Closing an energy window from both sides: the valence electrons of the triplet [GeH2]

The triplet GeH₂ (SMILES [GeH2]). Bond lengths in Å: Ge–H2, Ge–H3 1.57. We keep 6 electrons in 6 localized ROHF/def2-SVP orbitals of the triplet, and freeze the other 28. Filled in the mean field: 1 = σ(Ge–H2), 2 = σ(Ge–H3). Half filled: 3 = sp(Ge), 4 = p(Ge). Empty: 5 = σ*(Ge–H2), 6 = σ*(Ge–H3).

H = Σ h_pq E_pq + ½ Σ (pq|rs)(E_pq E_rs − δ_qr E_ps), where E_pq = a_p†a_q + b_p†b_q, and a and b annihilate up and down electrons. Our bounds are for this finite model, defined by these rounded integrals, with h_pq = h_qp, (pq|rs) = (qp|rs) = (rs|pq) and all others zero. Repulsion integrals under 15 were replaced by their mean field. All energies are in millihartree.
h11 = −2208, h22 = −2208, h33 = −1840, h44 = −1748, h55 = −1601, h66 = −1601, h12 = −106, h13 = −4, h15 = −81, h16 = −73, h23 = −4, h25 = −73, h26 = −81, h35 = −38, h36 = −38, h56 = −54
(11|11) = 536, (11|22) = 261, (11|33) = 304, (11|44) = 305, (11|55) = 460, (11|66) = 287, (22|22) = 536, (22|33) = 304, (22|44) = 305, (22|55) = 287, (22|66) = 460, (33|33) = 396, (33|44) = 324, (33|55) = 314, (33|66) = 314, (44|44) = 347, (44|55) = 302, (44|66) = 302, (55|55) = 439, (55|66) = 294, (66|66) = 439
(13|13) = 36, (14|14) = 27, (15|15) = 101, (16|16) = 22, (23|23) = 36, (24|24) = 27, (25|25) = 22, (26|26) = 101, (34|34) = 40, (35|35) = 40, (36|36) = 40, (45|45) = 18, (46|46) = 18, (56|56) = 17
(11|13) = −51, (11|15) = −56, (11|25) = 45, (11|26) = 37, (11|35) = 68, (11|36) = −27, (11|56) = 15, (22|15) = 37, (22|16) = 45, (22|23) = −51, (22|26) = −56, (22|35) = −27, (22|36) = 68, (22|56) = 15, (33|13) = 35, (33|15) = 26, (33|23) = 35, (33|26) = 26, (33|35) = −15, (33|36) = −15, (33|56) = −15, (44|12) = 16, (44|13) = 21, (44|15) = 38, (44|23) = 21, (44|26) = 38, (55|13) = −38, (55|15) = −57, (55|25) = 29, (55|26) = 37, (55|35) = 45, (66|15) = 37, (66|16) = 29, (66|23) = −38, (66|26) = −57, (66|36) = 45
(12|15) = 16, (12|26) = 16, (13|15) = 42, (13|35) = −15, (14|24) = 16, (14|34) = 20, (14|45) = 18, (15|35) = −31, (16|36) = 17, (23|26) = 42, (23|36) = −15, (24|34) = 20, (24|46) = 18, (25|35) = 17, (26|36) = −31

We want a narrow window on the energy E of the lowest triplet. Is the lower bound or the trial state more at fault? The variational 2-RDM (two-electron reduced density matrix) lower bound, or bootstrap, is a semidefinite program. Its unknowns are the one- and two-body moments (expectation values), and it minimizes ⟨H⟩ under conditions that the true state meets. The moments that it finds, the minimizer, need not be those of any state. They can be taken real, and averaged over spin rotations and the changes of orbitals' signs that leave H unchanged. For an open shell, averaging over rotations makes the program smaller but the bound weaker. We start with the sum rules ⟨N⟩ = 6, ⟨E_pq N⟩ = 6⟨E_pq⟩ and ⟨S²⟩ = 2, and with ⟨O†O⟩ ≥ 0 for every O that removes two electrons (the P condition), adds two (Q) or moves one (G). At each step we try further conditions, going on to larger ones, up to a limit, if none gains much. We shortlist them by their results, and from that list keep the cheapest that gains at least two thirds as much as the best. We then try some larger trial states, and take the smallest that would gain more than that condition did. As if full CI were out of reach, we allow at most 160 coefficients.

For orbital 1, say, α1 = a1†a1, β1 = b1†b1, α1′ = 1 − α1, n1 = E11, m1 = 2 − n1, q1 = n1 − 1, S1 is its spin, and z1, s1 and d1 project on zero, single and double occupation. A configuration lists the number of electrons in each orbital. The upper bound comes from a cheap configuration-interaction (CI) trial state, here CI in the configurations 221100, 021120, 201102, 022110, 202101, 121110 and 211101, at −7733.636. Its main configurations, with their weights rounded down, are 221100 97.6%, 021120 0.72%, 201102 0.72%, 022110 0.23%, 202101 0.23%, 121110 0.20%. We start from the minimizer's likeliest configuration, and add others, now and later, in order of their gains in perturbation theory. Numbers are computed in floating point unless they are called proved. Proved bounds are rounded outwards. Unproved energies and gains can be off by 1 in their last digit, as we round them so that they add up. Working uses the printed numbers, an expectation value given without working uses the unrounded moments, and a 0 may be a small number rounded.

Step 1. P, Q and G give −7747.916, which leaves a gap of 14.280. We show a few of the moments, rounded, in units of 10⁻⁴. We mostly pick ones that differ a lot from the trial state's, or that a test below depends on.
moment | meaning | trial state | minimizer
d6 | σ*(Ge–H3) doubly occupied | 73 | 177
s3 | sp(Ge) singly occupied | 9954 | 9712
s4 | p(Ge) singly occupied | 10000 | 9800
m1n5 | holes in σ(Ge–H2) times electrons in σ*(Ge–H2) | 357 | 688
m2n5 | holes in σ(Ge–H3) times electrons in σ*(Ge–H2) | 0 | 343
S4·S6 | spin correlation of p(Ge) and σ*(Ge–H3) | 2 | 38
E51² | a pair from σ(Ge–H2) to σ*(Ge–H2) | −1683 | −2053
Against the trial state, the minimizer changes the terms of H that move no electrons by +20.96. Among the others, it saves most on moving a pair from σ(Ge–H2) to σ*(Ge–H2) (−3.73), then a pair from σ(Ge–H3) to σ*(Ge–H3) (−3.73), then two electrons from σ(Ge–H2) and sp(Ge) to σ*(Ge–H2) (−2.68).

Erdahl's T1 condition is ⟨O†O + OO†⟩ ≥ 0 for any sum O of products of three annihilators. The three-body terms cancel. T2 is like T1, but for products of a creator followed by two annihilators. The negative eigenvalues of the whole T1 matrix, over spin orbitals, add up to −3010 in those units, with most weight on products of the orbitals 125 (8%), 126 (8%), 145 (7%) and 246 (7%). Those of T2 add up to −12119, led by 5†26 (3%), 6†15 (3%), 5†15 (3%) and 6†26 (3%).

To find the numbered tests, we scan thousands of simple inequalities at the minimizer, and pick a few that it breaks, favouring short ones with a large estimated gain.

(1) X = α1′ + α2′ − β5 takes integer values, so X(X − 1) ≥ 0.
⟨½X(X − 1)⟩ = ⟨β5 + α1′α2′ − α1′β5 − α2′β5⟩ = 186 + 54 − 173 − 86 = −19, which is impossible. The trial state gives 3.4. Mixing in 19/22.4 ≈ 85% of the trial state would repair it, so alone it can close at most that much of the gap.

(2) The spin of p(Ge) can couple to σ*(Ge–H3) only while that holds one electron, and S4·S6 is −¾ in a singlet and ¼ in a triplet. So S4·S6 ≤ ¼ s6.
⟨¼ s6 − S4·S6⟩ = ¼(18) − 38 = −33.5, which is impossible. The trial state gives 9.2.

Three sets in braces give the orbitals for each of O's three factors. Doublet or quartet limits O to that spin. We can ask that a few orbitals have a positive reduced density matrix, with only the electron numbers and spins that the other orbitals can complete. Its higher moments are new unknowns, shared with any other condition on those orbitals.
A condition's cost is its number of Lagrange multipliers: one for an equation or inequality, and r(r + 1)/2 for each spin block with r rows, which makes 2034 for P, Q and G. Its least eigenvalue is that of its matrix at the current minimizer, in the moments' units, with a row for each distinct product of operators. Its gain is the rise in the bound when we add it and solve again. A density matrix has a row for each allowed state. Higher moments are chosen to make the least eigenvalue as large as possible, even where kept conditions share them.
To search for good orbitals for a type of condition, we estimate the gains of many choices, solve with up to three of the most promising, and list the best. Other candidates may just take the orbitals of a numbered test. In all we solve with 8 conditions, and list 7.
condition | cost | least eigenvalue | gain
(1) alone | 1 | – | 0.130
density matrix of {4,6} | 15 | −17 | 0.152
(2) for every choice of orbitals | 30 | – | 0.532
density matrix of {1,2,5} | 103 | −2.3 | 0.509
density matrices of {1,4,5}, {2,4,6} and {3,5,6} | 309 | −9.8 | 3.778
T1 on {1,3}{2,5,6}{1,2,3,5} | 451 | −105 | 2.859
quartet T2 on {1,2,3,5,6}†{1,5,6}{2,5,6} | 465 | −66 | 1.892
We keep the density matrices of {1,4,5}, {2,4,6} and {3,5,6}, and the gap falls to 10.502.

We can also lower the upper bound. The trial state has 11 coefficients, one for each spin-adapted configuration, and we try some with more.
trial state | coefficients | fall in energy
the same CI with 120120, 210102, 201120 and 021102 added | 15 | 2.863
CI with a fixed number of electrons in each group of orbitals (2 in {1,5}, 2 in {2,6}, 2 in {3,4}) | 39 | −4.351
CISD (up to two electrons moved from 221100) | 96 | 4.060
multireference CISD (up to two electrons moved from 221100 or 021120) | 138 | 4.361
We move to CISD (up to two electrons moved from 221100), at −7737.696, and the gap falls to 6.442.

Step 2.
moment | meaning | trial state | minimizer
m1n6 | holes in σ(Ge–H2) times electrons in σ*(Ge–H3) | 15 | 225
n5n6 | electrons in σ*(Ge–H2) times electrons in σ*(Ge–H3) | 0 | 267
S1·S3 | spin correlation of σ(Ge–H2) and sp(Ge) | 4 | 18
S3·S4 | spin correlation of sp(Ge) and p(Ge) | 2442 | 2493
E51 | an electron from σ(Ge–H2) to σ*(Ge–H2) | 26 | 11

The negative eigenvalues of T1 add up to −1582, led by 345 (9%), 346 (9%), 135 (7%) and 236 (7%). Those of T2 add up to −6509, led by 5†26 (3%), 6†15 (3%), 5†15 (3%) and 6†26 (3%).

(3) While sp(Ge) holds one electron, the other orbitals have spin ½ or 3/2, to make 1 in all. Then S3·S = ½(S² + S3² − (S − S3)²) is 1 or −½. So S3·S ≤ s3.
⟨S3·S⟩ = ⟨¾ s3 + S1·S3 + S2·S3 + S3·S4 + S3·S5 + S3·S6⟩ = ¾(9887) + 18 + 18 + 2493 + (−1) + (−1) ≈ 9942
⟨s3 − S3·S⟩ = 9887 − 9942 = −55, which is impossible. The trial state gives 21.9. So alone it can close at most 55/76.9 ≈ 72% of the gap.

(4) The spin of p(Ge) can couple to sp(Ge) only while that holds one electron. So S3·S4 ≤ ¼ s3.
⟨¼ s3 − S3·S4⟩ = ¼(9887) − 2493 = −21.25, which is impossible. The trial state gives 37.

We solve with 13 conditions, and list 8.
condition | cost | least eigenvalue | gain
(3) alone | 1 | – | 0.192
(3) for every choice of orbitals | 6 | – | 0.192
(4) for every choice of orbitals | 30 | – | 0.151
T2 on {1,5}†{4}{1,2,3,5} | 172 | −84 | 0.803
density matrices of {1,2,3} and {1,3,5} | 206 | −5.4 | 1.356
T1 on {1,3}{2,5,6}{1,2,3,5} | 451 | −53 | 1.413
T1 on {3,5}{3,4,6}{1,2,5,6} | 808 | −71 | 1.849
quartet T2 on {1,2,3,5}†{1,2,5,6}{2,3,5,6} | 820 | −40 | 0.675
We keep the density matrices of {1,2,3} and {1,3,5}, and the gap falls to 5.086.

trial state | coefficients | fall in energy
the same CI with 001122, 002121 and 002112 added | 99 | 0.211
the same CI with 001122, 002121, 002112, 011121, 101112, 020121, 200112, 100122 and 010122 added | 109 | 0.352
multireference CISD (up to two electrons moved from 221100 or 021120) | 138 | 0.301
The condition gained more, so the trial state stays.

Step 3. The unit is now 10⁻⁵.
moment | meaning | trial state | minimizer
d6 | σ*(Ge–H3) doubly occupied | 943 | 1317
z2 | σ(Ge–H3) empty | 1038 | 1320
m2n5 | holes in σ(Ge–H3) times electrons in σ*(Ge–H2) | 155 | 1986
n5n6 | electrons in σ*(Ge–H2) times electrons in σ*(Ge–H3) | 5 | 1999
E51 | an electron from σ(Ge–H2) to σ*(Ge–H2) | 259 | 325
Against the trial state, the minimizer changes the terms of H that move no electrons by +7.86. Among the others, it saves most on moving an electron from σ(Ge–H2) to σ*(Ge–H2) (−2.18), then an electron from σ(Ge–H3) to σ*(Ge–H3) (−1.83), then a pair from σ(Ge–H2) to σ*(Ge–H2) (−1.35).

The negative eigenvalues of T1 add up to −12415, led by 346 (10%), 134 (9%), 345 (9%) and 234 (8%). Those of T2 add up to −51561, led by 1†26 (3%), 6†26 (3%), 6†15 (3%) and 2†26 (3%).

T2′ extends T2 by letting each of its two squares add its own single annihilators, on any of the same orbitals, to O.
(5) This tests the amplitude for moving two electrons from σ(Ge–H3) to sp(Ge) and σ*(Ge–H3) with the T2′ operators u = b6†b2a6, v = a2†a3a6 and w = α4′a6, writing (u,v) for ⟨u†v + vu†⟩.
(u,u) = ⟨β2α6β6′ + β2′α6′β6⟩ = ⟨α6 − β2′α6 + β2′β6 − α6β6⟩ = 1525 − 1364 + 1297 − 1317 = 141
(v,v) = ⟨α2′α3α6 + α2α3′α6′⟩ = ⟨1 − α2′ − α3 − α6 + α2′α3 + α2′α6 + α3α6⟩ = 100000 − 1533 − 50072 − 1525 + 755 + 1297 + 641 = 49563
(w,w) = ⟨α4′α6 + α4′α6′⟩ = ⟨1 − α4⟩ = 100000 − 49933 = 50067
(u,v) = ⟨a3†b6†b2a2⟩ = −3042
(u,w) = ⟨b6†b2 − b6†b2α4⟩ = 242 − (−1286) = 1528
(v,w) = ⟨a3†a2 − a3†a2α4⟩ = 241 − 46 = 195
For O = 20u + v − w, (O,O) = 400(141) + 49563 + 50067 + 40(−3042) − 40(1528) − 2(195) = −27160, which is impossible. The trial state gives 46836. So alone it can close at most 27160/73996 ≈ 37% of the gap.

(6) W = S2·S4 − 3 S2·S5 vanishes unless σ(Ge–H3) has an unpaired electron. If only orbital 4 has one too, W ≥ −¾, and if only 5 has, W ≥ −¾. If both have, W is −½ in the quartet and ½ ± ½√13 in the doublets. So, rounding down, W ≥ −(11/8) s2.
⟨(11/8) s2 + S2·S4 − 3 S2·S5⟩ = (11/8)(428) + (−221) − 3(239) = −349.5, which is impossible. The trial state gives 524.

Three-positivity is ⟨O†O⟩ ≥ 0 for every O with terms of degree one and three, with the three-body moments as new unknowns.
We solve with 12 conditions, and list 8.
condition | cost | least eigenvalue | gain
(5) alone | 1 | – | 0.053
density matrix of {2,4,5} | 103 | −18 | 0.064
(6) for every choice of orbitals | 120 | – | 0.043
quartet T2 on {1,3,5,6}†{1,3,6}{2,3,6} | 300 | −195 | 0.149
density matrices of {1,3,4}, {2,3,4}, {2,3,6} and {3,4,6} | 412 | −34 | 0.752
T1 on {3,5}{3,4,6}{1,2,5,6} | 808 | −623 | 1.160
three-positivity on {2,3,6} | 1094 | −227 | 0.484
T2 on {1,2,5,6}†{4,6}{2,3,4} | 1200 | −761 | 0.847
We keep T1 on {3,5}{3,4,6}{1,2,5,6}, and the gap falls to 3.926.

trial state | coefficients | fall in energy
the same CI with 001122, 002121 and 002112 added | 99 | 0.211
the same CI with 001122, 002121, 002112, 011121, 101112, 020121, 200112, 100122 and 010122 added | 109 | 0.352
multireference CISD (up to two electrons moved from 221100 or 021120) | 138 | 0.301
The condition gained more, so the trial state stays.

Step 4. The unit is now 10⁻⁴.
moment | meaning | trial state | minimizer
m2n5 | holes in σ(Ge–H3) times electrons in σ*(Ge–H2) | 15 | 165
m2n6 | holes in σ(Ge–H3) times electrons in σ*(Ge–H3) | 406 | 511
n5n6 | electrons in σ*(Ge–H2) times electrons in σ*(Ge–H3) | 0 | 159
E51 | an electron from σ(Ge–H2) to σ*(Ge–H2) | 26 | 9
E21² | a pair from σ(Ge–H2) to σ(Ge–H3) | 48 | 91

The negative eigenvalues of T1 add up to −518, led by 134 (9%), 346 (7%), 266 (7%) and 226 (7%). Those of T2 add up to −2127, led by 6†26 (5%), 2†26 (3%), 1†26 (3%) and 5†15 (3%).

(7) This tests the amplitude for moving two electrons from σ(Ge–H3) to sp(Ge) and σ*(Ge–H3) with the T1 operators u = a2b2a6, v = a1b1a6 and w = a3a6b6.
(u,u) = ⟨α2β2α6 + α2′β2′α6′⟩ = ⟨α6 + α2′β2′ − α2′α6 − β2′α6⟩ = 146 + 126 − 125 − 130 = 17
(v,v) = ⟨α1β1α6 + α1′β1′α6′⟩ = ⟨α6 + α1′β1′ − α1′α6 − β1′α6⟩ = 146 + 123 − 33 − 40 = 196
(w,w) = ⟨α3α6β6 + α3′α6′β6′⟩ = ⟨1 − α3 − α6 − β6 + α3α6 + α3β6 + α6β6⟩ = 10000 − 5018 − 146 − 146 + 71 + 68 + 119 = 4948
(u,v) = ⟨a2†b2†b1a1⟩ = 45
(u,w) = ⟨−a3†b6†b2a2⟩ = 306
(v,w) = ⟨−a3†b6†b1a1⟩ = 2
For O = 16u − 3v − w, (O,O) = 256(17) + 9(196) + 4948 − 96(45) − 32(306) + 6(2) = −3036, which is impossible. The trial state gives 1488. So alone it can close at most 3036/4524 ≈ 67% of the gap.

Braces limit O to some orbitals.
We solve with 7 conditions, and list 6.
condition | cost | least eigenvalue | gain
(7) alone | 1 | – | 0.134
quartet T1 | 210 | 8.9 | 0.000
density matrices of {1,2,6}, {1,3,6}, {2,3,4} and {2,3,6} | 412 | −2.1 | 0.670
T1 on {1,2,3,5,6} | 875 | −34 | 1.813
T2 on {1,2,5,6}†{4,6}{2,3,4} | 1200 | −23 | 0.166
T2 on {1,2,3,6}†{2,6}{1,2,3,6} | 1386 | −24 | 0.366
We keep T1 on {1,2,3,5,6}, and the gap falls to 2.113.

trial state | coefficients | fall in energy
the same CI with 001122, 002121 and 002112 added | 99 | 0.211
the same CI with 001122, 002121, 002112, 011121, 101112, 020121, 200112, 100122 and 010122 added | 109 | 0.352
multireference CISD (up to two electrons moved from 221100 or 021120) | 138 | 0.301
The condition gained more, so the trial state stays.

Step 5.
moment | meaning | trial state | minimizer
q3 | excess electrons in sp(Ge) | 21 | 53
q4 | excess electrons in p(Ge) | 0 | −24
n5n6 | electrons in σ*(Ge–H2) times electrons in σ*(Ge–H3) | 0 | 61
E62 | an electron from σ(Ge–H3) to σ*(Ge–H3) | 26 | 34
E31q4 | an electron from σ(Ge–H2) to sp(Ge), times excess electrons in p(Ge) | 0 | −20
Against the trial state, the minimizer changes the terms of H that move no electrons by +4.54. Among the others, it saves most on moving an electron from σ(Ge–H3) to σ*(Ge–H3) (−0.91), then an electron from σ(Ge–H2) to σ*(Ge–H2) (−0.89), then a pair from σ(Ge–H2) to σ*(Ge–H2) (−0.83).

The negative eigenvalues of T1 add up to −162, led by 134 (21%), 346 (13%), 345 (10%) and 234 (8%). Those of T2 add up to −648, led by 6†26 (4%), 5†34 (4%), 4†13 (4%) and 3†34 (4%).

(8) This tests the amplitude for moving an electron from σ(Ge–H2) to sp(Ge) with the T1 operators u = a1a4b4, v = a2a4b4 and w = a3a4b4.
(u,u) = ⟨α1α4β4 + α1′α4′β4′⟩ = ⟨α1′ − α1′α4 − α1′β4 + α4β4⟩ = 7
(v,v) = ⟨α2α4β4 + α2′α4′β4′⟩ = ⟨α2′ − α2′α4 − α2′β4 + α4β4⟩ = 8
(w,w) = ⟨α3α4β4 + α3′α4′β4′⟩ = ⟨1 − α3 − α4 − β4 + α3α4 + α3β4 + α4β4⟩ = 10
(u,v) = ⟨−a2†a1 + a2†a1α4 + a2†a1β4⟩ = −5
(u,w) = ⟨−a3†a1 + a3†a1α4 + a3†a1β4⟩ = −10
(v,w) = ⟨−a3†a2 + a3†a2α4 + a3†a2β4⟩ = −9
For O = u + v + w, (O,O) = 7 + 8 + 10 + 2(−5) + 2(−10) + 2(−9) = −23, which is impossible. The trial state gives 0.

We solve with 10 conditions, and list 8.
condition | cost | least eigenvalue | gain
(8) alone | 1 | – | 0.016
quartet T1 | 210 | 9.2 | 0.000
T1 on {1,2,3,4} | 220 | −8.5 | 0.018
T1 on {1,4}{4,5}{1,2,3,5} | 281 | −10 | 0.061
density matrices of {1,2,6}, {1,3,6}, {2,3,4} and {2,3,6} | 412 | −0.62 | 0.219
density matrix of {1,2,3,6} | 813 | −0.37 | 0.495
all of T1 | 2695 | −28 | 0.310
T2 on {1,2,3,4,6}†{1,4,6}{2,3,4} | 4475 | −27 | 0.243
We keep the density matrix of {1,2,3,6}, and the gap falls to 1.618.

trial state | coefficients | fall in energy
the same CI with 001122, 002121 and 002112 added | 99 | 0.211
the same CI with 001122, 002121, 002112, 011121, 101112, 020121, 200112, 100122 and 010122 added | 109 | 0.352
multireference CISD (up to two electrons moved from 221100 or 021120) | 138 | 0.301
The condition gained more, so the trial state stays.

We stop here, at our limit of five steps.

These five additions cost 3011. Leaving out each addition in turn would lose 0.596, 0.130, 0.231, 0.804 and 0.495. For comparison, with the last trial state, P, Q and G would leave 2.002 with all of T1 at a cost of 2695, or 0.740 with all of T2′ at a cost of 30201.

For the member of the multiplet with Sz = S, which S₊ annihilates, instead of the average over rotations, P, Q and G alone would cost 5772 and leave an energy gap of 1.302.

For the conditions that we kept, the Lagrange multipliers write H as a constant plus terms with nonnegative expectation values (a sum-of-squares certificate, too long to print). Rounding them and the trial state, checking in exact arithmetic and rounding the result outwards proves −7739.315 ≤ E ≤ −7737.695.
Evaluating the certificate in the trial state shows where the remaining gap is, rounded so as to add up: 0.052 in P, 0.152 in Q, 0.542 in G, 0.088 in the density matrices of {1,4,5}, {2,4,6} and {3,5,6}, 0.043 in the density matrices of {1,2,3} and {1,3,5}, 0.248 in T1 on {3,5}{3,4,6}{1,2,5,6}, 0.335 in T1 on {1,2,3,5,6} and 0.158 in the density matrix of {1,2,3,6}. Full CI, which is affordable here, gives −7738.137, so 0.441 of the gap is the trial state's own error.